A particle in a polyiamond of 39 triangles

·· ·· ·· ▲A ·· ·· ·· ·· ·· ··
·· ·· ·· ▼B ▲C ▼D ▲E ▼F ▲G ··
·· ·· ▼H ▲I ▼J ▲K ▼L ▲M ▼N ··
·· ▼O ▲P ▼Q ▲R ▼S ▲T ▼U ▲V ▼W
▼X ▲Y ▼Z ▲a ▼b ▲c ▼d ▲e ▼f ▲g
▲h ▼i ·· ·· ·· ▼j ▲k ▼l ▲m ··

These equilateral triangles of side 1 are joined along their common edges. Bound the lowest eigenvalue λ₁ of the continuum −∇² with hard walls. Then enclose the next levels.

Bounds are rounded outwards (lower ones down, upper ones up), and the tabulated levels μ are rounded down. Gaps and ratios come from the printed bounds.

The area is 39√3/4, so Faber–Krahn gives λ₁ ≥ 1.075. Along the three lattice directions, chord lengths ℓ are at most (6, 5, 4) in J, S, T and d; (5, 5, 4) in Q; (6, 4, 4) in K. Each chord costs at least π²/ℓ², |∇ψ|² is 2/3 of the three squared derivatives' sum, and no triangle, listed or not, has a smaller Σ1/ℓ² than the first, so λ₁ ≥ (2π²/3)(1/36 + 1/25 + 1/16) ≥ 0.8571.

Crouzeix–Raviart functions are linear on each triangle and match only at edge midpoints. Their lowest level μ obeys μu = 16u − 4s, where s sums u over the other edges of an edge's two triangles. By Collatz–Wielandt, the largest s/u for any positive u on the 46 inner edges bounds μ from below:

edge | u | s | s/u ≤
AB | 7 | 24 | 3.429
BC | 24 | 7 + 29 + 52 = 88 | 3.667
CD | 29 | 24 + 52 + 30 = 106 | 3.656
CJ | 52 | 24 + 29 + 60 + 77 = 190 | 3.654
DE | 30 | 29 + 27 + 55 = 111 | 3.700
EF | 27 | 30 + 55 + 12 = 97 | 3.593
EL | 55 | 30 + 27 + 79 + 66 = 202 | 3.673
FG | 12 | 27 + 15 = 42 | 3.500
GN | 15 | 12 + 41 = 53 | 3.534
HI | 33 | 60 + 60 = 120 | 3.637
IJ | 60 | 52 + 33 + 60 + 77 = 222 | 3.700
IQ | 60 | 33 + 60 + 53 + 76 = 222 | 3.700
JK | 77 | 52 + 60 + 79 + 94 = 285 | 3.702
KL | 79 | 55 + 77 + 94 + 66 = 292 | 3.697
KS | 94 | 77 + 79 + 93 + 97 = 346 | 3.681
LM | 66 | 55 + 79 + 41 + 69 = 244 | 3.697
MN | 41 | 15 + 66 + 69 = 150 | 3.659
MU | 69 | 66 + 41 + 85 + 62 = 254 | 3.682
OP | 24 | 53 + 35 = 88 | 3.667
PQ | 53 | 60 + 24 + 35 + 76 = 195 | 3.680
PZ | 35 | 24 + 53 + 23 + 28 = 128 | 3.658
QR | 76 | 60 + 53 + 93 + 75 = 281 | 3.698
RS | 93 | 94 + 76 + 75 + 97 = 342 | 3.678
Rb | 75 | 76 + 93 + 45 + 62 = 276 | 3.680
ST | 97 | 94 + 93 + 85 + 86 = 358 | 3.691
TU | 85 | 69 + 97 + 86 + 62 = 314 | 3.695
Td | 86 | 97 + 85 + 69 + 67 = 318 | 3.698
UV | 62 | 69 + 85 + 29 + 45 = 228 | 3.678
VW | 29 | 62 + 45 = 107 | 3.690
Vf | 45 | 62 + 29 + 49 + 26 = 166 | 3.689
XY | 9 | 23 + 10 = 33 | 3.667
YZ | 23 | 35 + 9 + 10 + 28 = 82 | 3.566
Yi | 10 | 9 + 23 + 3 = 35 | 3.500
Za | 28 | 35 + 23 + 45 = 103 | 3.679
ab | 45 | 75 + 28 + 62 = 165 | 3.667
bc | 62 | 75 + 45 + 69 + 40 = 229 | 3.694
cd | 69 | 86 + 62 + 40 + 67 = 255 | 3.696
cj | 40 | 62 + 69 + 17 = 148 | 3.700
de | 67 | 86 + 69 + 49 + 42 = 246 | 3.672
ef | 49 | 45 + 67 + 42 + 26 = 180 | 3.674
el | 42 | 67 + 49 + 21 + 18 = 155 | 3.691
fg | 26 | 45 + 49 = 94 | 3.616
hi | 3 | 10 | 3.334
jk | 17 | 40 + 21 = 61 | 3.589
kl | 21 | 42 + 17 + 18 = 77 | 3.667
lm | 18 | 42 + 21 = 63 | 3.500

So μ ≥ 16 − 4×285/77 = 92/77, from JK. Liu's bound 1/λ₁ ≤ 1/μ + (0.1893h)² allows for what such functions miss on triangles of side h. With h = 1 it gives λ₁ ≥ 1.145. From above, take a continuous piecewise linear ψ with these values on the lattice with h = 1/2, where dots lie on the wall:

                 ·
               ·   ·
             ·   0   ·   ·   ·   ·   ·
               ·   2   5   6   5   3   ·
         ·   ·   ·   8  11  11   8   3   ·
           ·   3   9  14  16  13   6   ·
     ·   ·   ·   9  15  18  17  11   ·   ·   ·
       ·   2   7  13  18  19  16   9   3   ·
 ·   ·   ·   5   9  14  17  16  12   6   ·
   ·   0   2   4   7  11  13  12   7   2   ·
     ·   0   ·   ·   ·   7   8   6   ·   ·   ·
   ·   0   ·           ·   3   4   2   ·
 ·   ·   ·               ·   ·   ·   ·   ·

With Σψ² = 5279 and Σψψ′ = 14238 over neighbouring pairs, λ₁ ≤ 32(15837 − 14238)/(15837 + 14238) ≤ 1.702. On finer meshes, the same two methods give:

h | edges | μ | lower | upper | gap/upper | time
1/2 | 209 | 1.4305 | 1.412 | 1.689 | 16% | 10 ms
1/4 | 886 | 1.4971 | 1.492 | 1.597 | 6.6% | 20 ms
1/8 | 3644 | 1.524 | 1.522 | 1.564 | 2.7% | 50 ms
1/16 | 14776 | 1.535 | 1.534 | 1.552 | 1.2% | 1.2 s (also bounding λ₂ to λ₉)

The finest mesh also proves λ₂ ≥ ρ = 3.44. For a normalized trial state u of energy Λ < ρ and a field σ with div σ = −Λu, let η² = ∫|σ − ∇u|². Lehmann–Goerisch gives 1/λ₁ ≤ 1/Λ + ρη²/(Λ²(ρ − Λ)).

degree | triangles | η² | lower | upper Λ | gap/upper | time
2 | 156 | 0.032 | 1.509 | 1.566 | 3.6% | 10 ms
4 | 156 | 0.0082 | 1.533 | 1.5482 | 0.98% | 20 ms
2 | 356, graded | 0.0042 | 1.5392 | 1.5468 | 0.49% | 20 ms
4 | 556, graded | 3.81×10⁻⁵ | 1.543091 | 1.543161 | 0.0045% | 80 ms

With λ₆ ≥ 7.01 and five trial states of degree 4, the matrix form of the same bound gives:

level | Liu, h = 1/16 | lower | upper | upper over λ₁'s
2 | 3.445 | 3.45900 | 3.45923 | 2.24
3 | 3.848 | 3.87127 | 3.87175 | 2.51
4 | 6.188 | 6.2224 | 6.2252 | 4.03
5 | 6.522 | 6.5420 | 6.5439 | 4.24